Lower bounds from spin-reflection positivity for an acyclic C₁₂H₁₄ non-Kekulé diradical in the Pariser–Parr–Pople model

The molecule is C₁₂H₁₄, with the SMILES [CH2]C([CH2])=CC(C=C)=C(C=C)C=C. Its 12 carbons, numbered in that order, have one π orbital each, and the 11 bonds are 1–2–3, 4–5–6–7, 8–9–10, 11–12, 2–4, 5–8 and 8–11. The Hamiltonian is H = −t Σ hᵢⱼ + U Σ nᵢ↑nᵢ↓ + Σ Vᵢⱼ(nᵢ − 1)(nⱼ − 1), where hᵢⱼ = Σσ (c†ᵢσ cⱼσ + h.c.) hops along a bond. Here t = 2.4 eV and U = 11.26 eV. The geometry is idealized as flat, with bonds of 1.4 Å and 120° angles; 1–2–4–5, 2–4–5–8, 4–5–6–7, 4–5–8–11, 5–8–9–10 and 5–8–11–12 are trans. The last sum has each pair of atoms once. At r Å apart, Vᵢⱼ is Ohno's form U/√(1 + (Ur/14.4)²) rounded to 0.01 eV, which at the shortest distances gives 7.59 eV at 1.40 Å, 5.25 eV at 2.425 Å and 4.68 eV at 2.80 Å.

E(M) is the lowest energy of this finite lattice model with 12 π electrons and Sᶻ = M, that is, with total spin at least M. We certify these energies and the spin gap.

Bounds are rounded outwards (lower ones down, upper ones up), unless marked ≈. Differences and percentages come from the printed numbers, and errors marked < are rounded up.

Atoms 1, 3, 4, 6, 8, 10 and 12 form one sublattice, against five in the other, and we start from half the difference, M = 1. Exchange particles and holes for the down spins, with a sign on one sublattice. A state becomes a 792×792 matrix W, indexed by the occupations a of seven up electrons and b of seven down holes. H acts as L(W) = TW + WT + D∘W, where T is the spinless hopping, ∘ multiplies entries, and D(a, b) = ½Σᵢⱼ Vᵢⱼ(aᵢ − bᵢ)(aⱼ − bⱼ) with Vᵢᵢ = 11.26 eV. Moving one electron from atom 1 to 2 costs D = 11.26 − 7.59 = 3.67 eV. The matrix V has no eigenvalue below 1.74 eV, so the cross term −a·Vb is minus a Gram matrix.

Replacing a Hermitian W by |W| can't raise that term and changes no other, so some lowest state has W₀ ⪰ 0 (Lieb). If W ≻ 0 and L(W) ⪰ eW, then E(1) tr(W₀W) = tr(W₀L(W)) ≥ e tr(W₀W). This matrix form of Barta's bound needs only 792×792 factorizations for 627,264 amplitudes. The Hückel levels are ±5.294, ±4.157, ±3.210, ±2.400, ±1.409 and 0 (twice) eV. W = 1 has L(W) = 2T, so the lowest seven give e ≈ 2×(−16.470) = −32.940 eV. The best determinant found gives −21.90981 eV and a converged Lanczos vector −23.31685 eV. Errors below are measured from the latter, as shares of the correlation energy between the two, 1.40704 eV.

The matrix exp(−βT) is a projected spin-density-wave state, and multiplying its entries by exp(−gD), a Jastrow factor, keeps it positive (β and g are in 1/eV). With tr W² = 1 and δ = 10⁻⁷ added to the diagonal, the largest e and the Rayleigh quotient bracket E(1) (a dash is below −100):

β | g = 0 | g = 0.02 | g = 0.05 | g = 0.07 | g = 0.1
0.3 | [−32.0, −20.5] | [−25.8, −20.2] | [−25.3, −19.6] | [−25.6, −19.1] | [−26.1, −18.2]
0.5 | [–, −21.7] | [−69, −21.9] | [−26.9, −22.0] | [−24.32, −21.9] | [−24.9, −21.4]
0.7 | [–, −21.7] | [–, −22.2] | [−41, −22.62] | [−26.8, −22.70] | [−24.9, −22.54]
1.5 | [–, −21.2] | [–, −21.9] | [−68, −22.70] | [−49, −22.98] | [−37, −23.11]
3 | [–, −21.0] | [–, −21.7] | [−97, −22.57] | [−92, −22.88] | [−94, −23.06]
10 | [–, −20.9] | [–, −21.7] | [–, −22.54] | [–, −22.86] | [–, −23.05]

The best lower bound here, at β = 0.5 and g = 0.07, errs by 71%, and the best upper bound, at β = 1.5 and g = 0.1, by 15%. The latter state's own lower bound is worse than that of W = 1. Lanczos vectors grown from W = 1 needn't be positive, so δ is tuned for their lower bounds.

steps | least eigenvalue of W | δ | E(1) ≥ | error | E(1) ≤ | error
4 | −0.04 | 0.1 | −27.93 | 328% | −18.406 | 349%
8 | −0.02 | 0.1 | −24.91 | 113% | −22.477 | 60%
12 | −0.02 | 0.3 | −28.25 | 351% | −23.210 | 7.6%
16 | −0.01 | 0.3 | −28.70 | 383% | −23.306 | 0.77%
24 | −9×10⁻⁵ | 0.001 | −24.44 | 80% | −23.31678 | 0.0050%
32 | −10⁻⁵ | 10⁻⁴ | −24.00 | 49% | −23.31685 | <0.0008%

After 109 Lanczos steps, W's eigenvalues begin 0.910, 0.199, 0.173, 0.151 and 0.145, and 24 of the 792 are below 10⁻⁷. With δ = 10⁻⁹ it proves −23.31687 ≤ E(1) ≤ −23.31685 eV, in 5.7 s. Other sectors go the same way.

M | size of W | free electrons | E(M) ≥ | E(M) ≤ | E(M) − E(M − 1)
0 | 924 | −32.940 | −23.3169 | −23.3168 | –
1 | 792 | −32.940 | −23.3169 | −23.3168 | [−0.0001, 0.0001]
2 | 495 | −30.122 | −21.2906 | −21.2905 | [2.0262, 2.0264]
3 | 220 | −25.322 | −17.7973 | −17.7972 | [3.4932, 3.4934]
4 | 66 | −18.902 | −13.2055 | −13.2054 | [4.5917, 4.5919]
5 | 12 | −10.588 | −7.2263 | −7.2262 | [5.9791, 5.9793]
6 | 1 | 0.000 | 0.0000 | 0.0000 | [7.2262, 7.2263]

So E(1) belongs to a triplet, no state lies more than 0.0001 eV below it, and the lowest state of higher spin is 2.0262 to 2.0264 eV above it, against 2.818 eV for free electrons.